A moment hierarchy for spins 1/2 on a trivalent cage of 4 quadrilaterals, 4 pentagons and 8 hexagons

All 28 sites have spin s = 1/2. H = Σ J Sᵢ·Sⱼ over 42 bonds:
J = 1 on the path 1–2–…–28, 1–12, 1–14, 2–10, 3–16, 4–8, 5–18, 6–21, 7–22, 9–24, 11–26, 13–28, 15–28, 17–27, 19–25, 20–23
It has 2.7×10⁸ states and 8 site symmetries. Enclose its ground-state energy E₀.

Bounds are rounded outwards (lower ones down, upper ones up). Gaps and percentages come from the printed bounds.

Luttinger–Tisza. As a matrix, J + diag(μ) ⪰ 0 for μ = 2.61 on {1,6,7,12,15,20,23,28}, 2.57 on {2,5,8,11,16,19,24,27}, 2.96 on {3,9,18,26}, 2.63 on {4,10,17,25} and 2.95 on {13,14,21,22}. Then H + ½Σ μSᵢ² is a sum of squares, and E₀ ≥ −½Σ μ s(s+1) = −½(8×2.61×0.75 + 8×2.57×0.75 + 4×2.96×0.75 + 4×2.63×0.75 + 4×2.95×0.75) ≥ −28.350. With s² instead, unentangled states have ⟨H⟩ ≥ −9.450.

Or split H into solvable pieces and their symmetry images, and add up the minima. S(A) sums the spins on the sites A:
  0.5 S₁·S(2,12,14) ≥ −0.5×(1/2)×(3/2 + 1) = −0.625 [8 images]
  0.5 S₂·S(1,3,10) ≥ −0.5×(1/2)×(3/2 + 1) = −0.625 [8 images]
  0.5 S₃·S(2,4,16) ≥ −0.5×(1/2)×(3/2 + 1) = −0.625; likewise S₉·S(8,10,24), S₁₈·S(5,17,19) and S₂₆·S(11,25,27)
  0.5 S₄·S(3,5,8) ≥ −0.5×(1/2)×(3/2 + 1) = −0.625; likewise S₁₀·S(2,9,11), S₁₇·S(16,18,27) and S₂₅·S(19,24,26)
  0.5 S₁₃·S(12,14,28) ≥ −0.5×(1/2)×(3/2 + 1) = −0.625; likewise S₁₄·S(1,13,15), S₂₁·S(6,20,22) and S₂₂·S(7,21,23)
Pairs in several pieces get their full J: 2×0.5 = 1 on 1–2, 1–12, 1–14, 2–3, 2–10, 3–4, 13–14 (and pairs equivalent by symmetry). So E₀ ≥ −8×0.625 − 8×0.625 − 4×0.625 − 4×0.625 − 4×0.625 = −17.5. Luttinger–Tisza's optimum would make 0.5 S₃·S(2,4,16) ≈ −1.11, below its minimum.

Singlets on 1–12, 2–10, 3–16, 4–8, 5–18, 6–21, 7–22, 9–24, 11–26, 13–28, 14–15, 17–27, 19–25, 20–23 give E₀ ≤ −14×0.75 = −10.5.

Matrix-product states of spin 0 keeping 10, 30, 100 and 300 multiplets (12 s) certify E₀ ≤ −14.607, −14.695, −14.701 and −14.700. From below, minimize ⟨H⟩ over moments that obey ⟨O†O⟩ ≥ 0 for O in a growing span of operators, and two commutator conditions that any ground state meets. Quadratics are Sᵢ·Sⱼ, Sᵢ×Sⱼ and the symmetric traceless tensors SᵢᵃSⱼᵇ. Gaps are relative to the best trial energy, −14.701:
  the identity and the 28 spins, which is Luttinger–Tisza with the best μ (59 moments, <0.1 s): E₀ ≥ −28.308, gap 93%
  + quadratics on the 42 bonds (387 moments, 0.3 s): E₀ ≥ −16.232, gap 10%
  + ⟨[H, Sᵢ·Sⱼ×Sₖ]⟩ = 0 on connected sites, where it needs no new moments (387 moments, 0.2 s): no equation qualifies yet, so no gain
  + ⟨[O†, [H, O]]⟩ ≥ 0 on bonds (399 moments, 0.3 s): E₀ ≥ −15.838, gap 7.7%
So −0.5657 ≤ E₀/28 ≤ −0.5250. Entanglement gains at least −9.45 + 14.701 = 5.251, and the enclosure's width, 1.137, is 22% of that.

The quadratics gain 12.076 in reaching −16.232. That bound barely changes without Sᵢ·Sⱼ, falls to −18.128 (16% of the gain lost) without Sᵢ×Sⱼ and barely changes without the tensors.

Uncertified mean ⟨Sᵢ·Sⱼ⟩ in the last relaxation (trial state in brackets), for 66 of the 378 pairs:
  distance 1: −0.329 (−0.139) on 8 pairs like 1–2, −0.406 (−0.513) on 4 pairs like 1–12, −0.392 (−0.393) on 8 pairs like 1–14, −0.392 (−0.408) on 8 pairs like 2–3, −0.371 (−0.391) on 8 pairs like 2–10, −0.376 (−0.306) on 4 pairs like 3–4, −0.420 (−0.387) on 2 pairs like 13–14
  distance 2: 0.157 (0.076) on 8 pairs like 1–3
  distance 3: −0.118 (−0.025) on 8 pairs like 1–4
  distance 4: 0.080 (0.017) on 8 pairs like 1–5
The pieces' gap of 19% arises as the trial state's unrounded correlations give 0.5 S₁·S(2,12,14) ≈ −0.52 against −0.625, 0.5 S₂·S(1,3,10) ≈ −0.47 against −0.625, 0.5 S₃·S(2,4,16) ≈ −0.56 against −0.625, 0.5 S₄·S(3,5,8) ≈ −0.54 against −0.625 and 0.5 S₁₃·S(12,14,28) ≈ −0.59 against −0.625.

With ⟨H⟩ at most the trial energy, quadratics and commutators certify that in any ground state ⟨Sᵢ·Sⱼ⟩, averaged over the 8 pairs like 1–2, is in [−0.58, −0.02], out of [−0.75, 0.25]. Likewise S(S+1) ≤ 30.3, so the total spin is at most 5.